The ground-state spin of Fe₁₂ as an icosahedron

All 12 sites are Fe³⁺ (s = 5/2). H = Σ J Sᵢ·Sⱼ over 30 bonds (model values, cm⁻¹):
J = 20 on the path 1–2–…–12, 1–3, 1–6, 1–10, 1–12, 2–4, 2–9, 2–10, 3–5, 3–6, 4–8, 4–9, 5–7, 5–8, 6–12, 7–11, 7–12, 8–11, 9–11, 10–12
Without diagonalizing, which total spin from 0 to 30 has the least energy E(S)? M is the total Sᶻ.

Bounds are rounded outwards (lower ones down, upper ones up). Differences and the percentage come from the printed bounds.

Lieb–Mattis fails on the loop 1–2–3–1, with its 3 antiferromagnetic bonds. A best collinear state turns 2, 3, 6, 7, 8, 10 down and frustrates 10 bonds, for an energy −3750 + 2×1250 = −1250 and |M| = 0.

S(A) sums the spins on the sites A, and a ⊗ b → c gives the sizes of two spins and of their sum. In a coupled state Sᵢ acts as gᵢS(A) (projection theorem), with g = 1 at first. Joining A to B adds the energy K times the product S(A)·S(B), where K = Σ J gᵢgⱼ over the bonds between them:
  Align S(1,4) to 5: g = 1/2.
  Align S(2,6) to 5: g = 1/2.
  Align S(7,8) to 5: g = 1/2, inner bonds 20×6.25 = 125.
  Align S(9,12) to 5: g = 1/2.
  S(1,4) with S(2,6), 5 ⊗ 5 → 6: product (42 − 30 − 30)/2 = −9, K = 3×20×(1/2)×(1/2) = 15, energy −135; g scales by 1/2 and 1/2.
  S(1,2,4,6) with S₃, 6 ⊗ 5/2 → 7/2: product (15.75 − 42 − 8.75)/2 = −17.5, K = 4×20×(1/4) = 20, energy −350; g scales by (42 − 17.5)/15.75 = 14/9 and −5/9.
  S(1,2,3,4,6) with S₁₁, 7/2 ⊗ 5/2 → 6: product (42 − 15.75 − 8.75)/2 = 8.75, K = 0, energy 0; g scales by (15.75 + 8.75)/42 = 7/12 and 5/12.
  S(1,2,3,4,6,11) with S(9,12), 6 ⊗ 5 → 5: product (30 − 42 − 30)/2 = −21, K = 4×20×(49/216)×(1/2) + 2×20×(5/12)×(1/2) = 470/27, energy −3290/9; g scales by (42 − 21)/30 = 7/10 and 3/10.
  S(1,2,3,4,6,9,11,12) with S₁₀, 5 ⊗ 5/2 → 5/2: product (8.75 − 30 − 8.75)/2 = −15, K = 2×20×(343/2160) + 2×20×(3/20) + 20×(7/24) = 491/27, energy −2455/9; g scales by (30 − 15)/8.75 = 12/7 and −5/7.
  S(1,2,3,4,6,9,10,11,12) with S₅, 5/2 ⊗ 5/2 → 5: product (30 − 8.75 − 8.75)/2 = 6.25, K = 20×(−7/18) + 2×20×(49/180) = 28/9, energy 175/9; g scales by 1/2 and 1/2.
  S(1…6,9,10,11,12) with S(7,8), 5 ⊗ 5 → 0: product (0 − 30 − 30)/2 = −30, K = 2×20×(49/360)×(1/2) + 2×20×(1/2)×(1/2) + 2×20×(9/70)×(1/2) + 2×20×(1/4)×(1/2) = 2557/126, energy −12785/21.
So min E ≤ 125 − 135 − 350 − 3290/9 − 2455/9 + 175/9 − 12785/21 < −1587.6, with S = 0. A matrix-product state certifies E(0) ≤ −1923.8. Any sector with a lower bound above that is out.

Split H − 125M into solvable pieces and their symmetry images, whose minima add up to a lower bound. M′ is a piece's own M:
  5 S(1,2,3)² − 25M′ is least at spin 3/2: 5×3.75 − 25×(3/2) = −18.75 [20 images]
Bonds in several pieces get their full J: 2×10 = 20 on 1–2 (and bonds equivalent by symmetry). The pieces' fields total 5×25 = 125 on every site. Subtract the squares' s(s+1) terms, 2625. The sum is −20×18.75 − 2625 = −3000, so at M = S, E(S) ≥ −3000 + 125S. That reaches −1923.8 at S ≈ 8.61, and excludes S ≥ 9.

A moment bound minimizes ⟨H⟩ requiring only ⟨O†O⟩ ≥ 0 for spin polynomials O of a given degree (at degree 3, scalars and vectors on connected sites), and that S² acts as S(S+1) in the moments used. Optimality adds two facts about a sector's lowest state: ⟨[H, Sᵢ·Sⱼ×Sₖ]⟩ = 0, and ⟨[O, [H, O]]⟩ ≥ 0 for O = Σ c Sᵢ·Sⱼ. Certified bounds on E(S) (costs are for S = 0), with a dash where one wasn't run:
S | multiplets | degree 1 (3 moments, <0.1 s) ≥ | degree 2 (39, <0.1 s) ≥ | + optimality (39, 0.1 s) ≥ | + degree 3 (320, 1 s) ≥ | trial ≤
0 | 1,949,156 | −2347.9 | −1993.2 | −1981.3 | −1952.4 | −1923.8
1 | 5,696,691 | −2335.9 | −1980.7 | −1969.0 | −1942.3 | −1910.6
2 | 9,010,561 | −2311.7 | −1955.8 | −1944.3 | −1918.6 | –
3 | 1.2×10⁷ | −2275.6 | −1918.5 | – | – | –
4 | 1.3×10⁷ | −2227.3 | −1868.7 | – | – | –
5 | 1.4×10⁷ | −2167.0 | −1806.5 | – | – | –
6 | 1.5×10⁷ | −2094.7 | −1731.8 | – | – | –
7 | 1.4×10⁷ | −2010.2 | −1644.6 | – | – | –
8 | 1.3×10⁷ | −1913.8 | – | – | – | –
The spins not listed are already excluded.

Degree 1 removes S = 8; degree 2 removes S = 3 to 7; optimality removes none; degree 3 removes S = 2. E(0) is enclosed to 28.6 cm⁻¹ (1.5% of 1923.8). The bounds don't decide between S = 0 and 1. The trial energy for S = 1 is 13.2 cm⁻¹ above that for 0, and E(1) is enclosed to 31.7.

Uncertified, symmetrized ⟨Sᵢ·Sⱼ⟩ at S = 0 in the last relaxation (trial state in brackets), for one bond of each symmetry class: −3.25 (−3.21) on 1–2.